Counting the levels of the Cornell potential for bottomonium

In the continuum in three dimensions, H = −0.2∇² + V(r), in GeV and GeV⁻¹, for two quarks of mass 5, with V(r) = −0.4/r + 0.15r. For E = 1.4, 1.1 and 0.8, limit the number N(ℓ) of levels below E with angular momentum ℓ, and the total Σ(2ℓ + 1)N(ℓ).

Limits and their constants are rounded outwards to the digits shown (lower ones down, upper ones up), before being turned into whole counts. The tables' limits and the percentages come from the printed numbers.

In t = ln r, N(ℓ) counts the levels of −d²/dt² − q below −λ², where λ = ℓ + ½ and q = r²(E − V)/0.2. At E = 1.4, q = 2r + 7r² − 0.75r³, which peaks at r ≈ 6.4 and vanishes at 9.61. As q ≤ 102.93 ≤ 10.5², only ℓ ≤ 9 can count (Hardy). Each nodal interval needs its own share of ∫q₊^p dt, where q₊ = max(q, 0) (Bargmann for p = 1, otherwise Glaser–Martin–Grosse–Thirring):
∫q₊ dt ≈ 120.58, times 1/2, gives N ≤ 60.29/λ
∫q₊² dt ≈ 8272.0, times 3/16, gives N ≤ 1551/λ³
∫q₊⁴ dt ≈ 6.0254×10⁷, times 945/8192, gives N ≤ 6951000/λ⁷
∫√q₊ dt ≈ 19.192, times 2/π, gives N ≤ 12.22, as V is monotonic (Calogero–Cohn)
Solvable wells in t, with y ∝ r^b, give both limits. Morse's c + A(2y − y²) has ⌈(√A − √(λ² − c))/|b| − ½⌉ levels. A negative count means none. Interval arithmetic proves:
(a) Aimed at ℓ = 0, y = (r/6.6)² allows q ≥ 100(2y − y²), so N ≥ ⌈4.500 − λ/2⌉.
(b) Aimed at ℓ = 0, y = (r/6.4)^(3/2) allows q ≤ 0.01 + 110(2y − y²), so N ≤ ⌈6.493 − 2√(λ² − 0.01)/3⌉.
The table has the three integral limits that depend on λ, which are to be rounded down, and the lettered ones, which are to be rounded up. Then come the range that all the limits prove, Calogero and Cohn's included, and the true N from a validated node count.
ℓ | p=1 | p=2 | p=4 | (a) | (b) | proved | N
0 | 120.6 | 12500 | 890000000 | 4.25 | 6.17 | 5–7 | 6
1 | 40.2 | 460 | 407000 | 3.75 | 5.50 | 4–6 | 5
2 | 24.2 | 99.3 | 11400 | 3.25 | 4.83 | 4–5 | 4
3 | 17.3 | 36.2 | 1090 | 2.75 | 4.17 | 3–5 | 4
4 | 13.4 | 17.1 | 187 | 2.25 | 3.50 | 3–4 | 3
5 | 10.97 | 9.33 | 45.7 | 1.75 | 2.83 | 2–3 | 3
6 | 9.28 | 5.65 | 14.2 | 1.25 | 2.17 | 2–3 | 2
7 | 8.04 | 3.68 | 5.21 | 0.75 | 1.50 | 1–2 | 2
8 | 7.10 | 2.53 | 2.17 | 0.25 | 0.83 | 1 | 1
9 | 6.35 | 1.81 | 0.996 | −0.25 | 0.17 | 0 | 0
The total, 202, is bracketed by 5 + 12 + 20 + 21 + 27 + 22 + 26 + 15 + 17 = 165 and 7 + 18 + 25 + 35 + 36 + 33 + 39 + 30 + 17 = 240. For ℓ ≤ 9, Bargmann alone allows 1176, and all the integrals 543. Numerically, as λ rises from ½, N drops at λ ≈ 0.77, 2.43, 4.15, 5.87, 7.59 and 9.30. These have Σλ ≈ 30.11 and Σλ³ ≈ 1530, which are 50% and 99% of their Lieb–Thirring limits, 60.29 and 1551.

At E = 1.1, q = 2r + 5.5r² − 0.75r³, which peaks at r ≈ 5.1 and vanishes at 7.68. As q ≤ 53.78 ≤ 7.5², only ℓ ≤ 6 can count. The integrals are about 64.315, 2292.2, 4548500 and 14.333, so N ≤ 32.16/λ, 429.8/λ³, 524700/λ⁷ and 9.13.
(a) Aimed at ℓ = 0, y = (r/5.1)² allows q ≥ 53(2y − y²), so N ≥ ⌈3.140 − λ/2⌉.
(b) Aimed at ℓ = 0, y = (r/5.1)^(3/2) allows q ≤ 0.02 + 55(2y − y²), so N ≤ ⌈4.445 − 2√(λ² − 0.02)/3⌉.
ℓ | p=1 | p=2 | p=4 | (a) | (b) | proved | N
0 | 64.4 | 3440 | 67200000 | 2.89 | 4.13 | 3–5 | 4
1 | 21.5 | 128 | 30800 | 2.39 | 3.45 | 3–4 | 3
2 | 12.9 | 27.6 | 860 | 1.89 | 2.79 | 2–3 | 3
3 | 9.19 | 10.1 | 81.6 | 1.39 | 2.12 | 2–3 | 2
4 | 7.15 | 4.72 | 14.1 | 0.89 | 1.45 | 1–2 | 2
5 | 5.85 | 2.59 | 3.45 | 0.39 | 0.78 | 1 | 1
6 | 4.95 | 1.57 | 1.08 | −0.11 | 0.12 | 0–1 | 0
The total, 71, is bracketed by 3 + 9 + 10 + 14 + 9 + 11 = 56 and 5 + 12 + 15 + 21 + 18 + 11 + 13 = 95.

At E = 0.8, q = 2r + 4r² − 0.75r³, which peaks at r ≈ 3.8 and vanishes at 5.79. As q ≤ 24.21 ≤ 5.5², only ℓ ≤ 4 can count. The integrals are about 30.102, 478.40, 191630 and 10.144, so N ≤ 15.06/λ, 89.70/λ³, 22110/λ⁷ and 6.46.
(a) Aimed at ℓ = 3, y = (r/3.6)^(3/2) allows q ≥ −11.3 + 35(2y − y²), so N ≥ ⌈3.444 − 2√(λ² + 11.3)/3⌉.
(b) Aimed at ℓ = 0, y = (r/3.9)² allows q ≥ 24(2y − y²), so N ≥ ⌈1.949 − λ/2⌉.
(c) Aimed at ℓ = 0, y = (r/3.8)^(3/2) allows q ≤ 0.04 + 25(2y − y²), so N ≤ ⌈17/6 − 2√(λ² − 0.04)/3⌉.
ℓ | p=1 | p=2 | p=4 | (a) | (b) | (c) | proved | N
0 | 30.2 | 718 | 2840000 | 1.17 | 1.69 | 2.53 | 2–3 | 3
1 | 10.1 | 26.6 | 1300 | 0.98 | 1.19 | 1.85 | 2 | 2
2 | 6.03 | 5.75 | 36.3 | 0.65 | 0.69 | 1.18 | 1–2 | 1
3 | 4.31 | 2.10 | 3.44 | 0.20 | 0.19 | 0.51 | 1 | 1
4 | 3.35 | 0.99 | 0.60 | −0.31 | −0.31 | −0.16 | 0 | 0
The total, 21, is bracketed by 2 + 6 + 5 + 7 = 20 and 3 + 6 + 10 + 7 = 26.